Quantum bond vibrations in an acyclic C₁₁H₁₃⁺ skeleton

In a Su–Schrieffer–Heeger model without Coulomb terms, 10 π electrons in all, each of spin ½, move on 11 carbon atoms, bonded along 1–2–3–4–5–6–7, 3–10–11, 4–8–9. The one-electron matrix h has −t on each of the 10 bonds, and each t is the coordinate of its own untruncated oscillator, with the potential (t − 1)²/κ and the quantum ω. In units of an unstrained bond's hopping, κ = 0.6 and ω = 0.05. Enclose the ground energy E, counted from the free oscillators' zero-point energy.

Bounds are rounded outwards (lower ones down, upper ones up), and both terms of a bond's energy are rounded so as to lower it. The tables' gaps come from the printed numbers.

At t = 1, det(x + h) = x(x − 1)(x + 1)(x⁸ − 9x⁶ + 25x⁴ − 24x² + 5). The occupied Hückel levels are −2.182, −1.561, −1.232, −1.000, −0.533, which give −13.016. A Lewis structure that doubles 2–3, 4–5, 6–7, 8–9, 10–11, at t = 1.6, gives E ≤ −5·2.6 = −13.

At any geometry the electrons' energy is at least −tr|X| − μ, with X = h − μ, and tr|X| ≤ tr(A + XA⁻¹X)/2 for every matrix A > 0. That is quadratic in the t's, so H lies above a set of softened harmonic oscillators. For μ = 0 and a diagonal A, each atom adds −A/2. A bond gains −ct², with c the mean of 1/A on its two atoms, and its ground energy is −c/(1 − κc) + (ω/2)(√(1 − κc) − 1).
A = 2, as in McClelland's bound, gives E ≥ −11·1 − 10(0.7143 + 0.0041) = −18.184. Better, take A = 1.5 on the four atoms with one bond, 2 on the five atoms with two bonds and 2.4 on the two atoms with three bonds:
four bonds of type 1–2: c = 7/12, 1 − κc = 13/20, energy −0.8975 − 0.0049
one bond of type 2–2: c = 1/2, 1 − κc = 7/10, energy −0.7143 − 0.0041
four bonds of type 2–3: c = 11/24, 1 − κc = 29/40, energy −0.6322 − 0.0038
one bond of type 3–3: c = 5/12, 1 − κc = 3/4, energy −0.5556 − 0.0034
So E ≥ −(4·1.5 + 5·2 + 2·2.4)/2 − 4·0.9024 − 1·0.7184 − 4·0.636 − 1·0.559 = −17.831.

From above, relaxing the bonds to t = 1 + κp, with p the bond order, moves the levels to −2.91, −2.17, −1.79, −1.52, −0.89, at an elastic cost of 2.779. From the unrounded levels, that determinant gives E ≤ −15.765, and mixing in states with one phonon and one electron–hole pair gives E ≤ −15.779 (10 ms). The unrounded levels' HOMO–LUMO gap goes from 0.533 to 0.885. The tables give upper minus lower bound relative to the upper bound's gain over Hückel, here 2.763. The choice A = |X|, with μ at the Fermi level, makes the inequality exact at one geometry. At the relaxed one its diagonal is 1.40, 1.90, 1.98, 2.08, 1.68, 1.93, 1.37, 1.89, 1.45, 1.90, 1.40. The first two rows are worked above, and each later bound is a separate certificate with a full matrix A.
A | E ≥ | gap
a number | −18.184 | 87%
by number of bonds | −17.831 | 74%
|X| with every t ≈ 1.39 | −16.237 | 17%
|X| at the relaxed geometry | −15.841 | 2.2%
optimized (20 ms) | −15.840 | 2.2%

At the relaxed geometry the comparison potential touches the true one and is convex, so for classical nuclei that geometry is the global minimum (to 10⁻⁶ in energy). The optimized A leaves frequencies of 0.55, 0.60, 0.61, 0.63, 0.65, 0.74, 0.81, 0.81, 0.83, 0.85 times ω. Against the determinant it loses 0.075, 1.5% of that in the potential's minimum and 98.5% in zero-point energy, while the phonon admixture gains 0.014. Uncertified:
bonds | Hückel p | relaxed t | mean t in the lower bound
1–2, 10–11 | 0.84 | 1.52 | 1.52
2–3, 3–10 | 0.49 | 1.27 | 1.27
3–4 | 0.52 | 1.32 | 1.32
4–5 | 0.63 | 1.40 | 1.40
4–8 | 0.43 | 1.22 | 1.22
5–6 | 0.55 | 1.29 | 1.30
6–7 | 0.82 | 1.51 | 1.51
8–9 | 0.90 | 1.56 | 1.55

one change | range of relaxed t | E ≥, relaxed A | E ≥, optimized A | E ≤ | gap
ω = 0.03 | as above | −15.811 | −15.810 | −15.774 | 1.3%
ω = 0.3 | as above | −16.218 | −16.184 | −15.842 | 12%
ω = 0.5 | as above | −16.519 | −16.439 | −15.884 | 19%
ω = 1 | as above | −17.273 | −17.024 | −15.964 | 36%
κ = 0.1 | 1.04 to 1.09 | −13.485 | −13.485 | −13.472 | 2.9%
κ = 0.2 | 1.08 to 1.18 | −13.954 | −13.954 | −13.931 | 2.5%
κ = 0.3 | 1.12 to 1.27 | −14.425 | −14.424 | −14.391 | 2.4%
κ = 1.2 | 1.37 to 2.14 | unstable | −18.699 | −18.590 | 2.0%
κ = 1.5 | 1.42 to 2.44 | unstable | −20.151 | −20.009 | 2.0%